Six neutrons in the 0i13/2 shell with a delta force: bounds on the ground state

Six neutrons occupy one j = 13/2 orbit, a finite basis of 14 states, as in the simplest model of ¹⁸⁸Pb on a ¹⁸²Pb core. In MeV,
H = −2 n₀ − 0.49 n₂ − 0.27 n₄ − 0.17 n₆ − 0.12 n₈ − 0.08 n₁₀ − 0.05 n₁₂,
where n_J counts the pairs of angular momentum J = 0, 2, …, 12. The pair energies are those of an attractive contact force, scaled and rounded. Bound E, the lowest of the 151 levels with any total spin I.

Bounds are rounded outwards (lower ones down, upper ones up), and the certificate's collected terms down. Gaps and percentages come from the printed numbers.

⟨H⟩ depends only on the mean n_J ≥ 0, so minimizing it under any conditions that every state obeys bounds E from below. There are 6·5/2 = 15 pairs, so E ≥ 15·(−2) = −30. That minimum has n₀ = 15.

The square of the rank-k multipole operator (k = 1, …, 13) can't be negative. Recoupled into pairs, it is G_k = 6 + 2 Σ R_k(J) n_J ≥ 0, with R_k(J) = −14{13/2 13/2 J; 13/2 13/2 k} (a 6j symbol). With v particles unpaired (the seniority), the quasi-spin Casimir gives n₀ = (6 − v)(10 − v)/28. The levels divide into 1 with v = 0, 6 with v = 2, 48 with v = 4 and 96 with v = 6, so n₀ ≤ 15/7.

Of these 14 inequalities the minimum violates eight. Each step imposes the violated one that raises the bound most. Only the closest runners-up are named, and bounds come from the unrounded minima.
1. G₁₃ ≈ 6 − 2 n₀ − 1.3 n₂ − 0.4673 n₄ − 0.0885 n₆ − 0.008 n₈ − 0.0003 n₁₀ − 3×10⁻⁶ n₁₂ is −24 there. Imposing G₁₃ ≥ 0 gives E ≥ −7.3489, at n₀ ≈ 2.95 and n₈ ≈ 12.05. In its place, n₀ ≤ 15/7 would give −10.5858, G₃ (which was −24) would give −14.4392 and G₇ (which was −24) would give −15.3690.
2. Imposing n₀ ≤ 15/7 gives E ≥ −6.6236, at n₀ = 15/7, n₂ ≈ 0.475 and n₆ ≈ 12.38. In its place, G₁₁ (which was −4.0) would give −6.8129, G₁ (which was −6.2) would give −7.1234 and G₅ (which was −8.3) would give −7.1466.
3. G₁ = 6 − (390 n₀ + 366 n₂ + 310 n₄ + 222 n₆ + 102 n₈ − 50 n₁₀ − 234 n₁₂)/195 is −13.3 there. Imposing G₁ ≥ 0 gives E ≥ −6.0622, at n₀ = 15/7, n₂ ≈ 0.900, n₆ ≈ 6.15 and n₁₂ ≈ 5.81. In its place, G₁₁ (which was −8.2) would give −6.2770.
4. G₁₁ ≈ 6 − 2 n₀ + 0.6231 n₂ + 0.224 n₄ − 0.8221 n₆ − 0.3367 n₈ − 0.0335 n₁₀ − 0.0007 n₁₂ is −2.78 there. Imposing G₁₁ ≥ 0 gives E ≥ −6.0243, at n₀ = 15/7, n₂ ≈ 1.19, n₄ ≈ 0.244, n₈ ≈ 7.44 and n₁₂ ≈ 3.99. In its place, G₅ (which was −3.1) would give −6.0337.
5. G₅ = 6 − (184756 n₀ + 39083 n₂ − 81415 n₄ − 2886 n₆ + 64614 n₈ − 60159 n₁₀ + 73931 n₁₂)/92378 is −6.97 there. Imposing G₅ ≥ 0 gives E ≥ −6.0204, at n₀ = 15/7, n₄ = 54/17, n₆ ≈ 2.50, n₈ ≈ 1.02, n₁₀ ≈ 0.724 and n₁₂ ≈ 5.44. In its place, G₉ (which was −1.9) would give −6.0204.
Now all 14 hold. For a certificate, subtract the conditions with rounded multipliers, collect terms, and give all 15 pairs the lowest coefficient:
H ≥ H − 0.27411 G₁₃ − 1.2484 (15/7 − n₀) − 0.036307 G₁ − 0.016587 G₁₁ − 0.0033639 G₅
≥ −4.657351 − 0.090865 n₀ − 0.074424 n₂ − 0.090864 n₄ − 0.090865 n₆ − 0.090865 n₈ − 0.090865 n₁₀ − 0.090865 n₁₂
≥ −4.657351 − 15·0.090865 ≥ −6.0204.
Leaving out one group at a time, the linear program falls to −10.2914 without the odd-rank G_k, and can spare seniority or the even-rank G_k.

Trial states in this sector bound E from above. The best vector in 151 determinants (10 ms), with n_J ≈ 2.14, 0.71, 1.29, 1.86, 2.42, 2.99, 3.58, gives E ≤ −6.0085. (The state of seniority 0 does as well, to four decimals.) The best vector's excess of 0.0119 MeV over −6.0204 comes from the certificate's terms (multiplier times value in the unrounded state), led by 0.016441·0.711 for n₂ (98%). The other 2% is rounding and smaller terms.

For O of the form a†a†a† (T1) or a†a†a (T2), the three-body terms of O†O + OO† ≥ 0 cancel, which leaves 34 matrix conditions on the n_J, of size ≤ 7. Step 5 violates 21, above all T2 at rank 7/2. That one implies −27 n₀ + 55 n₂ + 48 n₄ + 3 n₆ + 23 n₈ + 117 n₁₀ − 77 n₁₂ ≥ 0, where step 5 has −209, and this cut alone gives −6.0141. With all 34, a minimum (uncertified) has n_J ≈ 2.14, 0.71, 1.29, 1.86, 2.42, 2.99, 3.58.
conditions | E ≥ | gap | time
sum rules | −30.0000 | 650% | <1 ms
linear program | −6.0204 | 0.32% | 2 ms
+ T1 | −6.0149 | 0.17% | 30 ms
+ T2 | −6.0086 | 0.0027% | 70 ms
Gaps to the upper bound are shares of the 3.6909 MeV of binding below −2.3176, the mean energy of all states. So −6.0086 ≤ E ≤ −6.0085 MeV, with the lower bound from the T2 row, whose own certificate isn't printed.

Adding ⟨H⟩ ≤ −6 and extremizing each n_J encloses its mean in the true lowest state.
J | linear program | + T1, T2
0 | 2.12 to 2.15 | 2.13 to 2.15
2 | 0.00 to 1.21 | 0.65 to 0.78
4 | 0.00 to 3.24 | 1.14 to 1.46
6 | 1.41 to 2.57 | 1.80 to 1.92
8 | 0.92 to 3.40 | 2.30 to 2.55
10 | 0.61 to 4.55 | 2.80 to 3.19
12 | 2.29 to 5.54 | 3.42 to 3.73
An average state has n₀ = 15/91, so the lowest one has at least 12.9 times as many J = 0 pairs.